Weighted clusters for the mixed-spin (1/2, 1) XXZ model on the two-sublattice hyperhoneycomb lattice, J = (1, 0.8), Δ = 3

Spins 1/2 (A sites) and 1 (B sites) sit on the infinite hyperhoneycomb lattice (the three-coordinated net (10,3)-b). Its 3D cell has four sites (A1, A2, B1, B2), and B1(0,1,0) is B1 shifted by (0,1,0) cells. Each cell's six bonds form two symmetry classes:
class 1, J₁ = 1: A1–B2, A2–B1 (making dimers)
class 2, J₂ = 0.8: A1–B1, A1–B1(0,1,0), A2–B2(0,0,−1), A2–B2(1,0,−1) (making chains)
H = Σ J (SˣᵢSˣⱼ + SʸᵢSʸⱼ + Δ SᶻᵢSᶻⱼ) counts each bond once, with Δ = 3 and ħ = 1. Bound the ground-state energy per site, e.

Bounds are rounded outwards (lower ones down, upper ones up), and the levels in the term-by-term sum down. Gaps and percentages come from the printed numbers.

Let t₁, t₂ be the means of ⟨SˣSˣ + SʸSʸ⟩ over each class and z₁, z₂ those of ⟨SᶻSᶻ⟩ over each class. Then e = 0.5 t₁ + 0.8 t₂ + 1.5 z₁ + 2.4 z₂. One bond splits by its total Sᶻ, with levels −0.75 ± √1.0625, 1.5 in class 1; −0.6 ± √0.68, 1.2 in class 2. Term by term, e ≥ −(1/2) × 1.7808 − 1.4247 = −2.3151.

Any state bounds e from above. These repeat a unit along the given cell vectors, perhaps with commuting or disjoint gates on top, so that interval arithmetic can evaluate them on the infinite lattice.
optimized unit | repeated by | e ≤
four unentangled spins | (1,0,0) (0,1,0) (0,0,1) | −1.95 + 10⁻⁶
four spins with 6 commuting gates exp(−iθSᶻSᶻ), one a bond, in local axes | (1,0,0) (0,1,0) (0,0,1) | −2.0118
one 12-site cluster | (1,2,−1) (1,0,0) (0,1,1) | −1.9957
one 12-site cluster joined by one 4-site, two 3-site and one 2-site gate | (1,2,0) (1,1,−1) (1,−1,0) | −2.0099

For Anderson's cluster bound, spread one cell's total couplings, 2 for t₁, 3.2 for t₂, 6 for z₁ and 9.6 for z₂, over the matching terms in a cluster, to make an operator W. Averaged over its symmetry copies, ⟨W⟩ = 4e in the ground state, so e ≥ λ/4 for its lowest eigenvalue λ. The weights can be tuned, and other terms added with weights that cancel over equivalent places, since neither changes that average. These are six of 43 clusters tried with tuned weights, each the best trade-off of bound and simplicity in its size range, except IV, picked as a weaker contrast:
I, a class-2 bond with two of its four neighbours: A1, B1, B2, A1(0,−1,0)
II, a class-2 bond with three of its four neighbours: A1, B1, A2, B2, B1(0,1,0)
III, a class-2 bond with its four neighbours: A1, B1, A2, B2, A1(0,−1,0), B1(0,1,0)
IV, B1 with two of its three neighbours and six further sites: B1, A1, A1(0,−1,0), B2, B2(0,−1,0), B1(0,1,0), B1(0,−1,0), A1(0,1,0), A1(0,−2,0)
V, A1 with its three neighbours and six further sites: A1, B2, B1, B1(0,1,0), A2, A2(0,1,0), A2(0,0,1), A2(−1,0,1), A1(0,1,0), A1(0,−1,0)
VI, a class-2 bond with its four neighbours and five further sites: A1, B1, A2, B2, A1(0,−1,0), B1(0,1,0), A2(0,1,0), B2(0,−1,0), A1(0,1,0), A2(0,0,1), A2(−1,0,1)

The table has certified lower bounds on e, with the number of free weights in brackets. The gap is from a row's best bound to the best trial state's energy, relative to that energy's magnitude, 2.0118.
cluster | sites | bonds by class | equal weights | tuned weights | added one- and two-site terms | added three-site terms | gap | seconds
I | 4 | 1+2 | −2.1090 | −2.0716 (2) | −2.0622 (3) | none free | 2.5% | 0.2
II | 5 | 2+2 | −2.0513 | −2.0268 (4) | −2.0230 (9) | −2.0230 (17) | 0.56% | 0.3
III | 6 | 2+3 | −2.0557 | −2.0204 (6) | −2.0147 (13) | −2.0147 (23) | 0.14% | 0.5
IV | 9 | 2+6 | −2.0681 | −2.0293 (4) | −2.0292 (15) | −2.0292 (43) | 0.86% | 2
V | 10 | 3+6 | −2.0720 | −2.0133 (6) | −2.0131 (13) | −2.0131 (19) | 0.065% | 2
VI | 11 | 4+6 | −2.0653 | −2.0133 (14) | −2.0131 (55) | not run | 0.065% | 24
On V, tuned weights close 98% of the gap from −2.0720, added one- and two-site terms 0.33% and added three-site terms none. The 6 sites of III beat the 9 of IV by 0.0145.

Number the sites of III from 1 to 6. Each row's terms share its weight evenly.
for | terms | equal weight | mean in a ground state of that W | tuned weight
t₁ | 1–4 | 1 | −0.125 | 1.5
t₁ | 2–3 | 1 | −0.228 | 0.5
t₂ | 1–2 | 16/15 | −0.098 | 1.1
t₂ | 1–6 | 16/15 | −0.136 | 1.6
t₂ | 2–5 | 16/15 | −0.239 | 0.5
z₁ | 1–4 | 3 | −0.481 | 6
z₁ | 2–3 | 3 | −0.473 | 0
z₂ | 1–2 | 3.2 | −0.453 | 9.4
z₂ | 1–6 | 3.2 | −0.482 | 0.2
z₂ | 2–5 | 3.2 | −0.473 | 0
Equal weights let t₂ be −0.239 on 2–5 but −0.098 on the equivalent 1–2. Tuning gives these two terms the weights 0.50 and 1.1, and both means become −0.104 in a mixture of the tuned W's lowest states. For total Sᶻ = 1/2, 3/2, 5/2, 7/2, 9/2, W's lowest levels are −7.9898, −8.0819, −8.0810, −8.0236, 7.8000. With these rounded weights, interval Cholesky factorization proves W ≥ −8.0820, so e ≥ −2.0205. The table's −2.0204 comes from a separate certificate, with the weights tuned to seven decimals.

That optimum still tells apart operators that the lattice makes equivalent. Added terms equalize the set below, the best of up to four tried, using two of the seven further free weights.
added terms | mean beforehand | weight
(Sᶻ₂)² | 0.983 | −4
(Sᶻ₄)² | 0.993 | 2.7
(Sᶻ₆)² | 0.984 | 1.3
The ten earlier weights are now 1.2, 0.8, 1.4, 1.2, 0.6, 6, 0, 6.5, 3.1, 0. With this rounding, W ≥ −8.0601, so e ≥ −2.0151, a gain of 0.0054. The table's −2.0147 comes from a separate certificate, with all 13 free weights tuned to seven decimals.

The best lower bound is the table's entry for V with added one- and two-site terms, whose certificate isn't printed. So −2.0131 ≤ e ≤ −2.0118. Quantum Monte Carlo on 1024 sites at temperature 1/20 gives an uncertified −2.0134 ± 0.0002, which is 0.0003 below the lower bound, but within twice its error of it.

Retuning cluster V, without added terms, at other values of Δ gives these bounds, beside its uncertified means:
Δ | e ≥ | t₁ | t₂ | z₁ | z₂
0 | −0.7304 | −0.58 | −0.55 | −0.10 | −0.07
1 | −0.8687 | −0.48 | −0.42 | −0.24 | −0.21
2 | −1.3954 | −0.17 | −0.13 | −0.47 | −0.46
4 | −2.6474 | −0.09 | −0.06 | −0.49 | −0.49
5 | −3.2879 | −0.07 | −0.05 | −0.49 | −0.49
7 | −4.5771 | −0.05 | −0.04 | −0.50 | −0.50
Used as a trial state at another Δ, the original ground state has energy e + (0.5 z₁ + 0.8 z₂)(Δ − 3), which can't be below that row's bound. Since e ≤ −2.0118, Δ = 4 gives 0.5 z₁ + 0.8 z₂ ≥ (−2.6474 + 2.0118)/1 ≥ −0.636 and Δ = 2 gives 0.5 z₁ + 0.8 z₂ ≤ (−1.3954 + 2.0118)/(−1) ≤ −0.616.